BC₂¹⁶⁺ as an isosceles triangle with an apex of 120°: a two-sided bound from Temple's inequality, with the next level bounded by Sturmians

An electron moves around these fixed nuclei, with positions (x, y, z) in bohr:
  1: charge 5 at (−0.054, 0, 0)
  2: charge 6 at (0.016, 0.121, 0)
  3: charge 6 at (0.016, −0.121, 0)
E is the ground-state energy. In atomic units, without the constant repulsion between the nuclei, H = −∇²/2 + V, where V is the sum over the nuclei of −(charge)/(distance from the nucleus). Write Δ for ∇².
A variational calculation with many Gaussians gives E ≈ −81.73 (computed). It guides the search, but the proof does not rely on it. The task is to bound E from both sides, without a basis set. Proved bounds are rounded outwards at each step, and the window comes from the printed bounds.

Let E₁ be the next level among states that are even in y and z, as the lowest one is. On these states (H − E)(H − E₁) ≥ 0, as no level lies between. For a trial state with mean ⟨H⟩ < E₁ and variance σ² = ⟨H²⟩ − ⟨H⟩², that gives
  ⟨H⟩ − σ²/(E₁ − ⟨H⟩) ≤ E ≤ ⟨H⟩ (Temple's inequality).
E₁ may be replaced by a proved lower bound that is still above ⟨H⟩, but not by a variational estimate, which is too high. So first bound E₁ from below.

Let T = (k² − ∇²)/2. By the Birman–Schwinger principle, H has as many levels below −k²/2 as −kT⁻¹V has eigenvalues above k. For one nucleus of charge Z, that operator's eigenvalues are Z/n, and its eigenfunctions are the Sturmians of shell n, which are hydrogen-like orbitals that all have the exponent k. Keep the shells n ≤ N on each nucleus, and raise its other eigenvalues to Z/(N + 1). In the inner product ⟨f|T|g⟩, that gives
  −kT⁻¹V ≤ C + F,
where the number C is the sum of Z/(N + 1) over the nuclei, and F is the sum of Z(1/n − 1/(N + 1)) times the projection on each shell that is kept. F has finite rank, so its eigenvalues are those of a small matrix of the Sturmians' overlaps. These are polynomials times exponentials, such as (1 + kR) exp(−kR) for two 1s Sturmians a distance R apart. If C plus F's second largest eigenvalue on these states is at most k, then E₁ ≥ −k²/2. Each step tries one more shell on each group of nuclei, up to N = 3, and keeps the best if it gains enough. Here are the smallest such k, rounded up, as shells are added, where N is listed for the groups of nuclei {1} and {2, 3}:
  N | size of the matrix | C | k | F's two largest eigenvalues | −k²/2, rounded down
  1, 1 | 2 | 8.500 | 9.21 | 5.835, 0.708 | −43
  2, 1 | 4 | 7.667 | 9.05 | 6.665, 1.381 | −41
  1, 2 | 5 | 6.500 | 8.3 | 7.923, 1.791 | −35 (kept)
One more step, not shown, raises the bound by less than 5% of its distance from the computed E, so it is not kept. At k = 8.3, the condition was verified in interval arithmetic, which proves E₁ ≥ −35.

Terms that are alike share a coefficient, and are written as sums:
  Σ is over all the nuclei
  Σ_A is over nucleus 1
  Σ_B is over nuclei 2 and 3
  Σ_K is over the pairs (1, 2) and (1, 3), 0.14 apart
  Σ_L is over the pair (2, 3), 0.24 apart
  Σ_T is over the triple (1, 2, 3)
Inside a sum, a, b and d are the electron's distances from the first, second and third nucleus. So |∇a| = 1 and Δa = 2/a, and c = ∇a·∇b is the cosine of the angle between the directions to the two nuclei. Also r² = x² + y² + z².

Now take ψ = P, with P a combination of Slater-like functions, so that Hψ = VP − ΔP/2. The variance is the mean square of Hψ/ψ − ⟨H⟩, the deviation of the local energy. The tables of regions show where that is large, but do not steer the search. Each round scans a fixed list of functions, with exponents and constants sized from the variational calculation, skipping any that are nearly combinations of those in use. Of the candidates that do not raise ⟨H⟩ too far, it keeps the one that gives the least σ². The others shown are sampled afterwards, favouring a low σ² or ⟨H⟩ but leaving out near-ties with the one kept. These rounds are only computed, and the last state is then treated rigorously.

Using the computed E, draw an exponent at random near 0.9√(−2E), and round it. Start with equal orbitals on all the nuclei, P = Σ(exp(−11a)).
Then ⟨H⟩ ≈ −81 and σ² ≈ 550. Temple's correction is about 550/46 ≈ 12.

Round 1. The variance comes from these regions:
  region | probability | share of σ² | mean deviation there
  within 0.05 of nucleus 1 | 4% | 27% | 25
  within 0.05 of nucleus 2 or 3 | 6% | 51% | 39
  in between | 87% | 22% | −4
  over 0.3 from every nucleus | 3% | under 0.5% | 7
Some of the candidates have these Laplacians:
  f = Σ_K(exp(−10a − 10b)), Δf = Σ_K((−20/a − 20/b + 200 + 200c) exp(−10a − 10b)).
  f = z² exp(−11√(0.02 + r²))/(0.02 + r²), Δf = (2/(0.02 + r²) − 77z²/((0.02 + r²)√(0.02 + r²)) − 14z²/(0.02 + r²)² + 121r²z²/(0.02 + r²)² + 55r²z²/((0.02 + r²)²√(0.02 + r²)) + 8r²z²/(0.02 + r²)³) exp(−11√(0.02 + r²)).
  f = exp(−20√(0.05 + r²)), Δf = (400r²/(0.05 + r²) + 20r²/((0.05 + r²)√(0.05 + r²)) − 60/√(0.05 + r²)) exp(−20√(0.05 + r²)).
  f = Σ_K((a² − b²) exp(−30a)), Δf = Σ_K((−180a + 60b²/a + 900a² − 900b² + 120bc) exp(−30a)).
  f = Σ_K((a − b)² exp(−5.5a − 5.5b)), Δf = Σ_K((4(a − b)/a − 11(a − b)²/a − 4(a − b)/b − 11(a − b)²/b + 4(1 − c) + 60.5(1 + c)(a − b)²) exp(−5.5a − 5.5b)).
  f = exp(−20√(0.02 + r²)), Δf = (400r²/(0.02 + r²) + 20r²/((0.02 + r²)√(0.02 + r²)) − 60/√(0.02 + r²)) exp(−20√(0.02 + r²)).
With the coefficients that minimize σ² for each of the 90 candidates, the results include:
  function | its coefficient | ⟨H⟩ | σ²
  Σ_K(exp(−10a − 10b)) | −0.40 | −80.30 | 518
  Σ_T(exp(−3.7a − 3.7b − 3.7d)) | 5.7 | −81.60 | 13.1
  z² exp(−11√(0.02 + r²))/(0.02 + r²) | 1.2 | −80.70 | 511
  exp(−20√(0.05 + r²)) | 65 | −81.62 | 36.3
  Σ_K((a² − b²) exp(−30a)) | 4.5 | −80.67 | 394
  Σ_K((a − b)² exp(−5.5a − 5.5b)) | −17 | −81.23 | 108
  exp(−20√(0.02 + r²)) | 11 | −81.36 | 114
Keep Σ_T(exp(−3.7a − 3.7b − 3.7d)). Rounded, P = Σ(exp(−11a)) + 6 Σ_T(exp(−3.7a − 3.7b − 3.7d)).
Then ⟨H⟩ ≈ −81.60 and σ² ≈ 13. Temple's correction is about 13/47 ≈ 0.28.

Round 2. The variance comes from these regions:
  region | probability | share of σ² | mean deviation there
  within 0.05 of nucleus 1 | 4% | 13% | 3
  within 0.05 of nucleus 2 or 3 | 5% | 20% | −7
  in between | 88% | 53% | within ±0.05
  over 0.3 from every nucleus | 3% | 14% | 8
Some of the candidates have these Laplacians:
  f = Σ_L(ab exp(−5.5a − 5.5b)), Δf = Σ_L((2a/b + 2b/a − 11a(2 + c) − 11b(2 + c) + 2c + 60.5ab(1 + c)) exp(−5.5a − 5.5b)).
  f = Σ_B(a² exp(−11a)), Δf = Σ_B((6 − 66a + 121a²) exp(−11a)).
  f = Σ_A(exp(−11a)/(0.1 + a)), Δf = Σ_A((−22/(a(0.1 + a)) + 121/(0.1 + a) − 2/(a(0.1 + a)²) + 22/(0.1 + a)² + 2/(0.1 + a)³) exp(−11a)).
  f = Σ_K(exp(−5.5a − 11b)), Δf = Σ_K((−11/a − 22/b + 151.25 + 121c) exp(−5.5a − 11b)).
  f = r² exp(−11√(0.05 + r²)), Δf = (6 + 121r⁴/(0.05 + r²) + 11r⁴/((0.05 + r²)√(0.05 + r²)) − 77r²/√(0.05 + r²)) exp(−11√(0.05 + r²)).
  f = x² exp(−11√(0.02 + r²))/(0.02 + r²), Δf = (2/(0.02 + r²) − 77x²/((0.02 + r²)√(0.02 + r²)) − 14x²/(0.02 + r²)² + 121r²x²/(0.02 + r²)² + 55r²x²/((0.02 + r²)²√(0.02 + r²)) + 8r²x²/(0.02 + r²)³) exp(−11√(0.02 + r²)).
With the coefficients that minimize σ² for each of the 89 candidates, the results include:
  function | its coefficient | ⟨H⟩ | σ²
  Σ_L(ab exp(−5.5a − 5.5b)) | −13 | −81.709 | 4.92
  Σ_B(a² exp(−11a)) | −5.9 | −81.711 | 5.43
  Σ_A(exp(−11a)/(0.1 + a)) | −0.0098 | −81.602 | 9.96
  Σ_K(exp(−5.5a − 11b)) | 0.53 | −81.658 | 8.30
  r² exp(−11√(0.05 + r²)) | −19 | −81.703 | 7.05
  x² exp(−11√(0.02 + r²))/(0.02 + r²) | −0.40 | −81.618 | 12.5
Keep Σ_L(ab exp(−5.5a − 5.5b)). Rounded, P = Σ(exp(−11a)) + 7 Σ_T(exp(−3.7a − 3.7b − 3.7d)) − 13 Σ_L(ab exp(−5.5a − 5.5b)).
Then ⟨H⟩ ≈ −81.71 and σ² ≈ 5.0. Temple's correction is about 5.0/47 ≈ 0.11.

Round 3. The variance comes from these regions:
  region | probability | share of σ² | mean deviation there
  within 0.05 of nucleus 1 | 4% | 33% | 4
  within 0.05 of nucleus 2 or 3 | 5% | 13% | −3.1
  in between | 89% | 52% | within ±0.05
  over 0.3 from every nucleus | 2% | 2% | −0.5
Some of the candidates have these Laplacians:
  f = Σ_K(ab exp(−10a − 10b)), Δf = Σ_K((2a/b + 2b/a − 20a(2 + c) − 20b(2 + c) + 2c + 200ab(1 + c)) exp(−10a − 10b)).
  f = Σ_K((b − a) exp(−11b)), Δf = Σ_K((−2/a + 2/b − 44 + 22a/b − 121a + 121b + 22c) exp(−11b)).
  f = Σ_K(ab exp(−15a − 15b)), Δf = Σ_K((2a/b + 2b/a − 30a(2 + c) − 30b(2 + c) + 2c + 450ab(1 + c)) exp(−15a − 15b)).
  f = x exp(−20√(0.05 + r²)), Δf = (400r²x/(0.05 + r²) + 20r²x/((0.05 + r²)√(0.05 + r²)) − 100x/√(0.05 + r²)) exp(−20√(0.05 + r²)).
With the coefficients that minimize σ² for each of the 88 candidates, the results include:
  function | its coefficient | ⟨H⟩ | σ²
  Σ_K(ab exp(−10a − 10b)) | 20 | −81.715 | 2.23
  Σ_K((b − a) exp(−11b)) | −0.49 | −81.712 | 4.03
  Σ_K(ab exp(−15a − 15b)) | 53 | −81.720 | 1.96
  x exp(−20√(0.05 + r²)) | −25 | −81.708 | 4.68
Keep Σ_K(ab exp(−15a − 15b)). Rounded, P = Σ(exp(−11a)) + 5.2 Σ_T(exp(−3.7a − 3.7b − 3.7d)) − 10 Σ_L(ab exp(−5.5a − 5.5b)) + 50 Σ_K(ab exp(−15a − 15b)).
Then ⟨H⟩ ≈ −81.720 and σ² ≈ 2.0. Temple's correction is about 2.0/47 ≈ 0.043.
One more round finds a smaller σ², but it is below the search's preset floor on σ², so that state is not kept, and the search stops.

For the last state kept, integration with interval arithmetic on boxes, with separate bounds at the nuclei and far away, gives −81.7237 ≤ ⟨H⟩ ≤ −81.7166 and σ² ≤ 2.00. Temple's correction is at most 2.00/46.7 ≤ 0.0429, which proves −81.7666 ≤ E ≤ −81.7166, a window of 0.050.